Which of these steps are valid? Checking proposed lower bounds for the ⁵S° energy of V¹⁹⁺

In V¹⁹⁺, N = 4 electrons move around a fixed nucleus of charge Z = 23. In atomic units their nonrelativistic Hamiltonian is H = Σ h_i + Σ 1/r_ij, with h = −½∇² − Z/r and the second sum over the 6 pairs. We bound E, the lowest energy with total spin S = 2, orbital angular momentum L = 0 and odd parity, in the continuum and not just in a basis set. H conserves those and the z components of S and L, so we fix them all. States and levels of H always mean those of this sector. Working is shown rounded, but the final bounds have been verified in interval arithmetic from the exact integrals. Bounds on E are rounded outwards, and other bounds may be too. Some working uses unrounded values, so its last digits may not match, and a number printed as zero may only be small.

Shells and pairs
The levels of h are −Z²/2n², which is −264.5 for the K shell (1s) and −66.125 for the L shell (2s and 2p). Call everything orthogonal to them external, or X. There h ≥ −Z²/18 = −29.39. All the spins are parallel, so the K shell holds at most one electron. The lowest occupation of the shells is KL³, with a one-electron energy of −(7/8)Z² = −462.875. Its only ⁵S° term comes from the configuration 1s 2p³. Call it Φ. Here are the hydrogenic pair states, with the mean number of pairs that Φ has in each.
pair | number | ⟨r₁₂⟩ | ⟨1/r₁₂⟩
1s2s ³S | 0 | 0.2722 | 4.322
1s2p ³P° | 3 | 0.2340 | 5.192
2s2p ³P° | 0 | 0.3872 | 3.055
2p² ³P | 3 | 0.3139 | 3.773

The upper bound
Summed over the pairs, the repulsion is 3·5.192 + 3·3.773 = 26.90, so the hydrogenic state has the energy −435.98. With Z − q in place of Z in its orbitals, it has −(7/8)(Z² − q²) + 1.169(Z − q). That is least at q = 0.668, and gives E ≤ −436.37. Hydrogenic orbitals with the separate charges 22.9 for 1s and 21.6 for 2p give E ≤ −436.70.

A valid lower bound to start from
Bazley's inequality says that 1/r₁₂ ≥ Π(Π r₁₂ Π)⁻¹Π for any projector Π on pair states. For each pair we may choose Π according to where the other electrons are, since that commutes with everything that acts on the pair. Take Π to project on the KL or LL pair states, whichever makes the number of K electrons 1, and Π = 0 if neither does. The resulting Hamiltonian conserves the occupation of the shells. With one K electron, each pair within the K and L shells keeps a repulsion of 1/⟨r₁₂⟩. All other pairs keep nothing.

Φ keeps a repulsion of 3·4.274 + 3·3.186 = 22.38, which gives an energy of −440.49. Each other occupation that occurs in the sector has a floor under its energy.
occupation | one-electron energy ≥ | lowest term | repulsion kept | floor
KL²X | −426.14 | 1s 2s 2p ⁴P° | 10.53 | −415.61
KLX² | −389.40 | 1s 2s ³S | 3.67 | −385.73
Of the remaining occupations that symmetry doesn't rule out, KX³ has the lowest floor, −352.67.
So −440.50 ≤ E ≤ −436.70. Here, as exercises, are some proposals for other steps that a proof might take. We set them knowing the answers, and any of them may be wrong on purpose. An operator inequality has to hold in every state, so one test function can refute it, but only an argument can confirm it.

Proposal 1
Let μ and σ² be the mean and variance of H in Φ. Some level lies within σ of μ, so E ≥ μ − σ.
Check: Here μ = −435.98 and σ² = 59.0. The claim is E ≥ −443.66. But the level within σ of μ needn't be the lowest, unless the second level is above μ + σ = −428.30. What we have proved is that H is at least −415.61 on the sector's states orthogonal to Φ, so by the min-max principle its second level is at least that. So the step is valid here. With that floor as β, Temple's inequality E ≥ μ − σ²/(β − μ) gives E ≥ −438.88.

Proposal 2
Sharpen Bazley's inequality for the KL and LL pairs of Φ, by letting a pair that leaves its shells attract with strength κ = 20. Those pairs now lose Δ = 4.52 of their repulsion, and the parts of ψ/r₁₂ that leave their shells have a total squared norm of σ² = 32.3. The Schur complement cuts the loss to 1/(1/Δ + κ/σ²) = 1.19. Since −415.61 − κ is still high enough, E ≥ −437.18.
Check: The inequality for each pair is right. But a state pays κ once for every pair whose removal leaves the same shells as removing one of those pairs from KL³. The lowest floor after paying is that of KL²X, which has three such pairs, and falls to −415.61 − 3·20 = −475.61. So the step is unproved, and that floor is all that it gives.

Proposal 3
Raise the floor under external p electrons. Count the p orbitals χ with radial part r² exp(−4.2r) along with the K and L shells. Then every p orbital orthogonal to all of these has ⟨h⟩ ≥ −16.5.
Check: Made orthogonal to 2p, χ has the weight 0.675 in 3p, at −29.4, and 0.323 in 4p, at −16.5. The combination of those two that is orthogonal to χ has ⟨h⟩ = −(0.323·29.4 + 0.675·16.5)/0.998 = −20.7. So the step is false. In the other direction, an orbital orthogonal to χ has a weight of at most 1 − 0.675 in 3p, and the rest is at −16.5 or above. So ⟨h⟩ ≥ −20.8 is valid.

Proposal 4
Turn a pair term into a one-electron term. If there are n 2p electrons, the number of pairs among them is at least 3n − 6.
Check: There are n(n − 1)/2 pairs. In Φ that is 3, against 3. Completing the square for any real n would need the constant 3.5²/2 = 6.125. But n is a whole number, and 3n − n(n − 1)/2 is then at most 6, which it reaches at n = 3. So the step is valid.

Proposal 5
Remove the angles, with 1/r₁₂ ≥ 1/√(r₁² + r₂²).
Check: The mean of 1/r₁₂ over directions is 1/max(r₁, r₂), which has the sum 29.3 in Φ. But the inequality has to hold in every direction. With the electrons on opposite sides at the same radius r, it needs 1/2r ≥ 1/(√2 r). So the step is false. The coefficient can be at most 1/√2.

Proposal 6
Replace the repulsion by a simpler function, with 1/r₁₂ ≥ 13 exp(−4.4r₁₂).
Check: The function exp(4.4r)/r is least at r = 1/4.4, where it is 4.4e = 12.0. That has to be at least 13, so the step is false. Summed over the pairs of Φ, the right side has the mean 13·2.02 = 26.3, against the 22.4 that Bazley's inequality keeps.

Proposal 7
Let the pair state ψ = 1s2p ³P° keep more, at the price of an attraction in every other pair state: 1/r₁₂ ≥ 4.92|ψ⟩⟨ψ| − κ(1 − |ψ⟩⟨ψ|), with κ = 8.
Check: This gives up 5.192 − 4.92 = 0.272 in ψ. Test it on f = [1 + c(r₁₂ − ⟨r₁₂⟩)]ψ, which keeps the electrons further apart and has ⟨ψ|f⟩ = 1. With u = ⟨r₁₂⟩⟨1/r₁₂⟩ − 1 = 0.215, its repulsion is ⟨1/r₁₂⟩ − 2cu + c²u⟨r₁₂⟩, and its weight outside ψ is c² times the variance of r₁₂, which is 0.00974. At the worst c, 1.68, we find that ψ must give up at least 0.215²/(0.215·0.234 + 8·0.00974) = 0.360. So the step is false. For a sufficient condition, the Schur complement shows that it is enough to give up 1/(1/Δ + κ/σ²), where Δ = ⟨1/r₁₂⟩ − 1/⟨r₁₂⟩ = 0.918 and σ² = 7.39 is the variance of 1/r₁₂. That comes to 0.460, so the step becomes valid with 4.73 in place of 4.92.